Enclosing the natural occupation numbers of BeH₂⁺

BeH₂⁺ is linear, in the order H–Be–H along z. It has Be–H = 1.46 Å. Ĥ is the Coulomb Hamiltonian of 3 electrons in all 23 cc-pVDZ orbitals outside a frozen core of 2 electrons, where Hartree–Fock (ROHF) fills 2σg² 1σu¹. Its rounded integrals define a finite-basis problem, not the continuum one. Energies are in mEh, with totals counted from E(ROHF) = −15.346 Eh. The lowest spin-averaged Fock levels are 2σg −760 (55% on H), 1σu −605 (55% on H), 1πu −180 (100% on Be), 3σg −96 (59% on Be), 2σu −3 and 4σg 54. Percentages are uncertified weights of orbitals on sets of like atoms and, below, of vectors in excitations i → a of the ROHF determinant (only the largest are listed).

ψ is the lowest of 612 ²B₁u states (in D₂h), and n₁ ≥ … ≥ n₂₃ are the eigenvalues of its spin-summed one-electron density matrix. Given sharp floors L under its energy and β under the next level, bound them from the energies E and occupations of trial states φ: Ritz vectors in the Hartree–Fock determinant's Krylov spaces. Bounds are rounded outwards. Widths are taken from the printed bounds; other table entries, intermediate steps and diagnostics use unrounded values.

As an exception, sums of occupations come from their rounded bounds. The margin (±) from Weyl's inequality is rounded up.

The second ²B₁u level (81% 2σg → 3σg), rounded down, is β = 327. A verified Cholesky factorization of Ĥ − β plus a rank-one term proves that only ψ lies below it (this step needs the whole matrix, and is not timed below). A converged Temple bound gives L ≈ −60.4884. By Eckart, the angle between φ and ψ has sin²θ ≤ (E − L)/(β − L). Half of any orbital's occupation is a probability, sin²α, and no measurement separates two states by more than their angle, so α moves by at most θ. By min–max this holds for each n_k.

Krylov 4 lies 2.4476 above L, so θ ≤ arcsin √(2.4476/387.488) ≈ 0.07957. Its n₃ = 0.0371 has α = 0.1366, so ψ's lies between 2 sin²(0.1366 − θ) and 2 sin²(0.1366 + θ), in [0.006, 0.093]. Its n₁ = 1.9286 has α = 1.3807, so ψ's lies between 2 sin²(1.3807 − θ) and 2 sin²(1.3807 + θ), in [1.858, 1.976]. Weyl's inequality with the trace distance gives only n₃ = 0.0371 ± 0.159, which does not even prove it positive. The last column divides by the uncertified true n₃ = 0.0517.
φ | dimension | ms to find φ | E − L | θ ≤ | true θ (uncertified) | n₁ of φ | of ψ | n₃ of φ | of ψ | width/n₃
ROHF | 1 | <0.1 | 60.5 | 0.407 | 0.26 | 2 | [1.687, 2] | 0 | [0, 0.313] | 6.1
Krylov 2 | 2 | 1 | 22.2 | 0.242 | 0.17 | 1.9757 | [1.762, 2] | 0.0085 | [0, 0.183] | 3.5
Krylov 4 | 4 | 2 | 2.45 | 0.0796 | 0.061 | 1.9286 | [1.858, 1.976] | 0.0371 | [0.006, 0.093] | 1.7
Krylov 6 | 6 | 3 | 0.457 | 0.0344 | 0.027 | 1.9196 | [1.890, 1.945] | 0.0475 | [0.028, 0.071] | 0.83
Krylov 8 | 8 | 3 | 0.0821 | 0.0146 | 0.012 | 1.9178 | [1.905, 1.929] | 0.0510 | [0.042, 0.061] | 0.37
Krylov 12 | 12 | 5 | 0.00157 | 0.00202 | 0.0014 | 1.9177 | [1.9160, 1.9193] | 0.0517 | [0.0504, 0.0530] | 0.050

With Krylov 12's θ ≤ 0.00202, the largest occupations are:
occupation | φ's natural orbital | in φ | α | in ψ
n₁ | 100% 2σg | 1.9177 | 1.3665 | [1.9160, 1.9193]
n₂ | 100% 1σu | 0.9942 | 0.7825 | [0.9901, 0.9982]
n₃ | 75% 3σg | 0.0517 | 0.1615 | [0.0504, 0.0530]
n₄, n₅ | 78% 1πu | 0.0082 | 0.0640 | [0.0076, 0.0087]
n₆ | 52% 3σu | 0.0060 | 0.0549 | [0.00559, 0.00648]
n₇ | 70% 4σg | 0.0036 | 0.0425 | [0.00328, 0.00397]
n₈, n₉ | 95% 1πg | 0.0033 | 0.0409 | [0.00301, 0.00368]
n₁₀ | 52% 2σu | 0.0027 | 0.0367 | [0.00240, 0.00300]
n₁₁, n₁₂ | 94% 3πu | 0.0002 | 0.0104 | [0.00014, 0.00031]
n₁₃ | 43% 6σg | 0.0002 | 0.0095 | [0.00011, 0.00027]
n₁₄ | 42% 6σg | 0.0001 | 0.0072 | [0.00005, 0.00018]

The weak occupations, from n₃ on and including those not shown, add up to [0.0834, 0.0931], while 3 less the others gives [0.082, 0.094]. Between 0.02 and 1.98, a common rule for choosing active orbitals, lie n₁ to n₃, and provably no others. Lowering L by 0.1 would widen n₃ to [0.041, 0.063], by 1 to [0.024, 0.089] and by 10 to [0, 0.199].

Varying Be–H, with new orbitals, Krylov 12 gives:
Be–H | E − L | β − L | θ ≤ | n₁ of φ | of ψ | n₃ of φ | of ψ
1.30 Å | 0.000681 | 440 | 0.00125 | 1.9279 (2σg) | [1.9269, 1.9289] | 0.0410 (3σg) | [0.0403, 0.0418]
1.46 Å | 0.00157 | 387 | 0.00202 | 1.9177 (2σg) | [1.9160, 1.9193] | 0.0517 (3σg) | [0.0504, 0.0530]
1.70 Å | 0.00496 | 311 | 0.00400 | 1.8922 (2σg) | [1.8885, 1.8958] | 0.0787 (3σg) | [0.0755, 0.0818]
2.00 Å | 0.0179 | 238 | 0.00868 | 1.8336 (2σg) | [1.823, 1.844] | 0.1411 (3σg) | [0.132, 0.151]
2.30 Å | 0.0375 | 190 | 0.0141 | 1.7339 (2σg) | [1.714, 1.753] | 0.2467 (3σg) | [0.228, 0.266]

So n₃ rises at each step from 1.30 Å to 2.30 Å.